Ground-state bootstrap of two planar rotors with gear-like coupling

The angles φⱼ have period 2π, and nⱼ = −i ∂/∂φⱼ has no cut-off. H = 0.5n₁² + n₂² + V, with
  V = 2 cos 2φ₁ − 6 cos 3φ₁ − cos(2φ₁ + φ₂) − 6 cos 3φ₂.
Bound the ground energy E₀ on both sides.

Bounds are rounded outwards (lower ones down, upper ones up). Gaps and growth factors come from the printed numbers.

The ground state is invariant under (φ₁, φ₂) → (−φ₁, −φ₂). For an angle θ, write i[H, θ] = 2κm with [θ, m] = i, and V′ = i[m, V]. The stationarity of m sin tθ is the recursion 2κt⟨m cos tθ m⟩ = ⟨V′ sin tθ⟩ − ½κt³⟨cos tθ⟩. For instance, at t = 1:
  θ = 3φ₁: κ = 4.5, m = (1/3)n₁, V′ = (−4 sin 2φ₁ + 18 sin 3φ₁ + 2 sin(2φ₁ + φ₂))/3
    ⟨m cos θ m⟩ = (36 − 8⟨cos φ₁⟩ + 4⟨cos(φ₁ − φ₂)⟩ − 27⟨cos 3φ₁⟩ + 8⟨cos 5φ₁⟩ − 36⟨cos 6φ₁⟩ − 4⟨cos(5φ₁ + φ₂)⟩)/108
  θ = 2φ₁ + φ₂: κ = 3, m = (n₁ + n₂)/3, V′ = (−4 sin 2φ₁ + 18 sin 3φ₁ + 3 sin(2φ₁ + φ₂) + 18 sin 3φ₂)/3
    ⟨m cos θ m⟩ = (3 − 4⟨cos φ₂⟩ + 18⟨cos(φ₁ − φ₂)⟩ − 9⟨cos(2φ₁ + φ₂)⟩ + 18⟨cos(2φ₁ − 2φ₂)⟩ + 4⟨cos(4φ₁ + φ₂)⟩ − 18⟨cos(5φ₁ + φ₂)⟩ − 3⟨cos(4φ₁ + 2φ₂)⟩ − 18⟨cos(2φ₁ + 4φ₂)⟩)/36
  θ = 2φ₁: κ = 2, m = 0.5n₁, V′ = −2 sin 2φ₁ + 9 sin 3φ₁ + sin(2φ₁ + φ₂)
    ⟨m cos θ m⟩ = −0.25 + 1.125⟨cos φ₁⟩ + 0.125⟨cos φ₂⟩ − 0.25⟨cos 2φ₁⟩ + 0.25⟨cos 4φ₁⟩ − 1.125⟨cos 5φ₁⟩ − 0.125⟨cos(4φ₁ + φ₂)⟩

For a real periodic F, H is the local energy ε = (H exp F)/exp F plus a positive form in the operators ∂ⱼ − ∂ⱼF. Take
  F = −0.26 cos 2φ₁ + 0.66 cos 3φ₁ + 0.07 cos(2φ₁ + φ₂) + 0.45 cos 3φ₂
  ∂₁F = 0.52 sin 2φ₁ − 1.98 sin 3φ₁ − 0.14 sin(2φ₁ + φ₂)
  ∂₂F = −0.07 sin(2φ₁ + φ₂) − 1.35 sin 3φ₂
  ε = −1.9663 + 0.5148 cos φ₁ + 0.0364 cos φ₂ + 1.48 cos 2φ₁ − 0.1386 cos(φ₁ − φ₂) − 3.03 cos 3φ₁ − 0.79 cos(2φ₁ + φ₂) − 1.95 cos 3φ₂ + 0.0676 cos 4φ₁ − 0.0945 cos(2φ₁ − 2φ₂) − 0.5148 cos 5φ₁ − 0.0364 cos(4φ₁ + φ₂) + 0.9801 cos 6φ₁ + 0.1386 cos(5φ₁ + φ₂) + 0.00735 cos(4φ₁ + 2φ₂) + 0.0945 cos(2φ₁ + 4φ₂) + 0.91125 cos 6φ₂
A sum of squares proves ε ≥ −7.3, so E₀ ≥ −7.3. With more harmonics,
  F = −0.25 cos 2φ₁ + 0.83 cos 3φ₁ + 0.07 cos(2φ₁ + φ₂) + 0.55 cos 3φ₂ − 0.04 cos 6φ₁ − 0.02 cos 6φ₂
  ε = −3.002725 + 0.6225 cos φ₁ + 0.035 cos φ₂ + 1.5 cos 2φ₁ − 0.1743 cos(φ₁ − φ₂) − 1.9662 cos 3φ₁ − 0.79 cos(2φ₁ + φ₂) − 0.852 cos 3φ₂ + 0.0025 cos 4φ₁ − 0.1155 cos(2φ₁ − 2φ₂) − 0.6225 cos 5φ₁ − 0.035 cos(4φ₁ + φ₂) + 0.0168 cos(4φ₁ − φ₂) + 0.830025 cos 6φ₁ + 0.1743 cos(5φ₁ + φ₂) + 0.00735 cos(4φ₁ + 2φ₂) + 0.1155 cos(2φ₁ + 4φ₂) + 0.64125 cos 6φ₂ + 0.0084 cos(2φ₁ − 5φ₂) + 0.06 cos 8φ₁ − 0.2988 cos 9φ₁ − 0.0168 cos(8φ₁ + φ₂) − 0.0084 cos(2φ₁ + 7φ₂) − 0.198 cos 9φ₂ + 0.0144 cos 12φ₁ + 0.0072 cos 12φ₂
Now ε ≥ −6.7, so E₀ ≥ −6.7.

At level L, an operator O combines products of up to L of V's exponentials, and of up to L − 1 with one nⱼ. Every state has ⟨O†O⟩ ≥ 0, and the ground state is stationary and has ⟨O†[H, O]⟩ ≥ 0 too. The least and greatest ⟨H⟩ that they allow bound E₀, by exactly checked semidefinite duals. The gap is from the lower bound to the best trial energy, relative to the energy gained from V, −E₀ ≈ 5.89.

L | operators | lower, from ⟨O†O⟩ alone | lower | upper | gap | seconds
1 | 11 | −7.93 | −7.54 | none | 0.28 | 0.08
2 | 59 | −6.00 | −5.919 | −1.23 | 0.0058 | 3

Trial states give E₀ ≤ −5.880 (a product state) and E₀ ≤ −5.885 (all |nⱼ| ≤ 15). With constraints left out at level 2:

restriction | lower | distance from the best trial energy grows by
only multiples of one term's angle | −6.01 | ×3.7
⟨O†[H, O]⟩ ≥ 0 only at level 1, stationarity kept | −5.971 | ×2.5
no new operator uses 3φ₁ | −6.07 | ×5.4
no new operator uses 2φ₁ + φ₂ | −6.04 | ×4.6
no new operator uses 3φ₂ | −6.22 | ×9.9

The constraints bound other means too. The last two columns are uncertified.

mean of | certified at level 2, with ⟨H⟩ ≤ the trial energy | an optimum of ⟨O†O⟩ ≥ 0 at level 1 | product state
cos(2φ₁ + φ₂) | [0.67, 0.80] | 0.80 | 0.76
cos 3φ₁ | [0.687, 0.704] | 0.74 | 0.70
cos 3φ₂ | [0.526, 0.581] | 0.59 | 0.55
cos 2φ₁ | [−0.533, −0.503] | −0.85 | −0.53
n₁² | [3.16, 3.36] | 2.67 | 3.33
n₁n₂ | [0.008, 0.099] | 0.050 | 0 within 10⁻⁴
n₂² | [1.58, 1.96] | 1.20 | 1.77

Second-order perturbation theory gives −7.17, which is provably too low. The harmonic approximation min V + ½Σω, with min V ≈ −14.097 and ω ≈ 7.86, 10.50, gives −4.917, which is provably too high.